Heat-bath dynamics of the Blume–Capel chain

Each site of an infinite chain has a spin +, 0 or −. A configuration's weight has a factor 2 for each bond ++ or −−, 1/2 for each bond +− or −+ and 1/2 for each spin 0. At rate 1 each site is redrawn given all the others. Bound the generator's gap Δ in equilibrium.

All bounds are rounded outwards (lower ones down, upper ones up). The percentage width comes from the printed bounds, as does the percentage after “at least”, which is rounded down.

Minus the generator is H = Σhᵢ, with projectors hᵢ = 1 − (conditional average over site i). In each context, with a dot for that site, the odds of +:0:− are
16:2:1 in +·+
4:1:1 in +·0 0·+
2:1:2 in +·− 0·0 −·+
1:1:4 in 0·− −·0
1:2:16 in −·−

Path coupling gives Δ ≥ κ if a one-site difference between two copies always heals faster, by κ, than it spreads. The difference heals at rate 1, and spreads at the total variation by which it shifts a neighbour's law. When the site beyond is +, 0, −, that is:
difference | either side | worst total
+/0 | 10/57, 4/15, 4/15 | 8/15
+/− | 42/95, 1/2, 42/95 | 1
0/− | 4/15, 4/15, 10/57 | 8/15
So κ = 1 − 1 = 0, which fails.

On 2 free sites (in parentheses) between fixed ones, the slowest blocks of H are
+(++,+0,+−,0+,00,0−,−+,−0,−−)0 (and 3 more with this spectrum): [[280,−95,−95,−60,0,0,−30,0,0], [−380,665,−95,0,−95,0,0,−95,0], [−380,−95,817,0,0,−114,0,0,−228], [−480,0,0,852,−114,−228,−30,0,0], [0,−380,0,−228,931,−228,0,−95,0], [0,0,−228,−228,−114,798,0,0,−228], [−480,0,0,−60,0,0,1015,−95,−380], [0,−380,0,0,−95,0,−95,950,−380], [0,0,−228,0,0,−114,−95,−95,532]]/570, characteristic polynomial x(x − 2)⁴(17100x⁴ − 68400x³ + 99217x² − 61634x + 13720), eigenvalues 0, 0.556, 0.970, 1.03, 1.44, …
0(++,+0,+−,0+,00,0−,−+,−0,−−)0: [[20,−5,−5,−5,0,0,−5,0,0], [−20,43,−5,0,−6,0,0,−12,0], [−20,−5,50,0,0,−5,0,0,−20], [−20,0,0,43,−6,−12,−5,0,0], [0,−12,0,−12,48,−12,0,−12,0], [0,0,−5,−12,−6,43,0,0,−20], [−20,0,0,−5,0,0,50,−5,−20], [0,−12,0,0,−6,0,−5,43,−20], [0,0,−5,0,0,−5,−5,−5,20]]/30, eigenvalues 0, 1/2, 29/30, 31/30, 3/2, …

A short certificate, checked exactly, is M = {h₁,h₂} + ΣᵢΣ_P aᵢ(P) Pᵢ ≥ 0, where h = ΣP, with one projector P for each context:
context | a₁, a₂ | 1 − Σa
+·+, 0·0, −·+ | 0.4, 0.46 | 0.14
+·0, −·0 | 0.35, 0.51 | 0.14
+·−, −·− | 0.45, 0.41 | 0.14
0·+ | 0.6, 0.26 | 0.14
0·− | 0.55, 0.31 | 0.14
The anticommutators have total weight 1 at distance 1, as in H², and farther terms commute and have products ≥ 0. So the translates of M add up to at most H² − 0.14H, and Δ ≥ 0.14.

The transfer matrix on +, 0, − is [[4,1,1], [2,1,2], [1,1,4]]/2. From (2x − 3)(4x² − 12x + 1) = 0 its top eigenvalue is (3 + 2√2)/2, with left vector (1, 0.4142, 1) and right (1, 0.8284, 1). Unrounded, these give P(++) = 0.293, P(+0) = 0.0607, P(+−) = 0.0732, P(0+) = 0.0607, P(00) = 0.0251, P(0−) = 0.0607, P(−+) = 0.0732, P(−0) = 0.0607, P(−−) = 0.293, which add up to 1 before rounding.

Upper bounds. A test function Σₓe^(ikx)uₓ gives Δ ≤ f/S, its Dirichlet form over its variance, per site. Below, [w] is 1 where the string w occurs and 0 elsewhere. For u = spin at k = 0, f sums probability × rate × |change|² over one direction of each move that contributes: +(0→+)+ 0.0251 × 16/19 × 1; +(0→+)0 0.0104 × 2/3 × 1; +(0→+)− 0.0251 × 2/5 × 1; +(−→+)+ 0.0126 × 16/19 × 4; +(−→+)0 0.0104 × 2/3 × 4; +(−→+)− 0.0503 × 2/5 × 4; +(−→0)+ 0.0126 × 2/19 × 1; +(−→0)0 0.0104 × 1/6 × 1; +(−→0)− 0.0503 × 1/5 × 1; 0(0→+)+ 0.0104 × 2/3 × 1; 0(0→+)0 0.00431 × 2/5 × 1; 0(0→+)− 0.0104 × 1/6 × 1; 0(−→+)+ 0.0104 × 2/3 × 4; 0(−→+)0 0.00862 × 2/5 × 4; 0(−→+)− 0.0416 × 1/6 × 4; 0(−→0)+ 0.0104 × 1/6 × 1; 0(−→0)0 0.00862 × 1/5 × 1; 0(−→0)− 0.0416 × 1/6 × 1; −(0→+)+ 0.0251 × 2/5 × 1; −(0→+)0 0.0104 × 1/6 × 1; −(0→+)− 0.0251 × 1/19 × 1; −(−→+)+ 0.0503 × 2/5 × 4; −(−→+)0 0.0416 × 1/6 × 4; −(−→+)− 0.201 × 1/19 × 4; −(−→0)+ 0.0503 × 1/5 × 1; −(−→0)0 0.0416 × 1/6 × 1; −(−→0)− 0.201 × 2/19 × 1. S is the Fourier sum of the covariances at all distances, and both come from unrounded values. The best few distinct bounds from each length of string, with k the best multiple of π/2 or π/3 for each u:
u | mean | covariance at distance 0, 1, … | k | S | f | Δ ≤
spin | 0 | 0.854, 0.439, 0.226 | 0 | 2.66 | 0.494 | 0.186
[+] | 0.427 | 0.245, 0.111, 0.0566 | 0 | 0.699 | 0.154 | 0.221
[0] | 0.146 | 0.125, 0.00368, 0.000108 | 0 | 0.13258 | 0.12331 | 0.931
[+] − [0] | 0.280 | 0.495, 0.118, 0.0568 | 0 | 0.964 | 0.401 | 0.416
[++] | 0.293 | 0.207, 0.115, 0.0522 | 0 | 0.652 | 0.215 | 0.330
[+−] | 0.0732 | 0.0679, −0.00536, −0.00321 | π/3 | 0.0690 | 0.0814 | 1.18
[+++] | 0.201 | 0.161, 0.0975, 0.0543 | 0 | 0.565 | 0.253 | 0.448
[++−] | 0.0503 | 0.0477, −0.00253, −0.00253 | π/3 | 0.0507 | 0.0654 | 1.29
Optimizing u on 2, 3, 4, 5 sites (6, 18, 54, 162 parameters, 0.2 s) gives Δ ≤ 0.1851, 0.1845, 0.1845, 0.1845 at k = 0.

Lower bounds. Let εₘ be the least nonzero level of m consecutive terms with the worst fixed boundary. Terms more than 1 apart commute, so their products are ≥ 0, and ‖h‖ ≤ 1. Squaring the block and adding its translates, as Knabe did, then gives Δ ≥ (mεₘ − 1)/(m − 1). Gosset and Mozgunov's weights j(m + 1 − j) on the terms give (35/32)(ε₅ − 1/7) at m = 5. More flexibly, a semidefinite program makes Σᵢⱼhᵢhⱼ/(m − |i − j|) − γΣhᵢ/m + Y⊗1 − 1⊗Y ≥ 0 on the block, where Y acts on the excited states of m − 1 terms, within each class of strings that they connect. Over all translates Y cancels and only distant products are missing, so H² ≥ γH and Δ ≥ γ.
m | largest matrix | εₘ ≥ | that boundary | Knabe | Gosset–Mozgunov | unknowns in Y | γ | seconds
2 | 9 | 1/2 | 0…0 | none | none | 27 | 0.164 | 0.04
3 | 27 | 0.3586 | 0…0 | 0.0379 | 0.0813 | 324 | 0.1798 | 0.1
4 | 81 | 0.2979 | 0…0 | 0.0638 | 0.116 | 3159 | 0.1832 | 7
5 | 243 | 0.2653 | 0…0 | 0.0816 | 0.133 | – | not run | 0.2

What mattered at m = 3. Each version of that inequality is limited by a worst block state (uncertified), whose products at distance 0, 1, … add up to about the best γ, in units of its energy. With Y = 0 it has 25, 50, 25% of its energy on successive terms, whereas Y forces equal shares.
version | % of its energy in the leading contexts | products by distance | γ
Y = 0 | +·0: 14, 0·+: 14, 0·−: 14, −·0: 14, the rest: 43 (100% in all before rounding) | 1.0000, −0.9625, 0.0022 | 0.0397
no products beyond distance 1 | +·−: 21, −·+: 21, +·+: 12, −·−: 12, the rest: 35 (100% in all before rounding) | 1.000, −0.825 | 0.1754
full | +·−: 25, −·+: 25, +·+: 9, −·−: 9, the rest: 32 | 1.000, −0.821, 0.001 | 0.1798

So 0.1832 ≤ Δ ≤ 0.1845, a width of 0.70% of the upper bound. The level ε₅ exceeds Δ by at least 43%.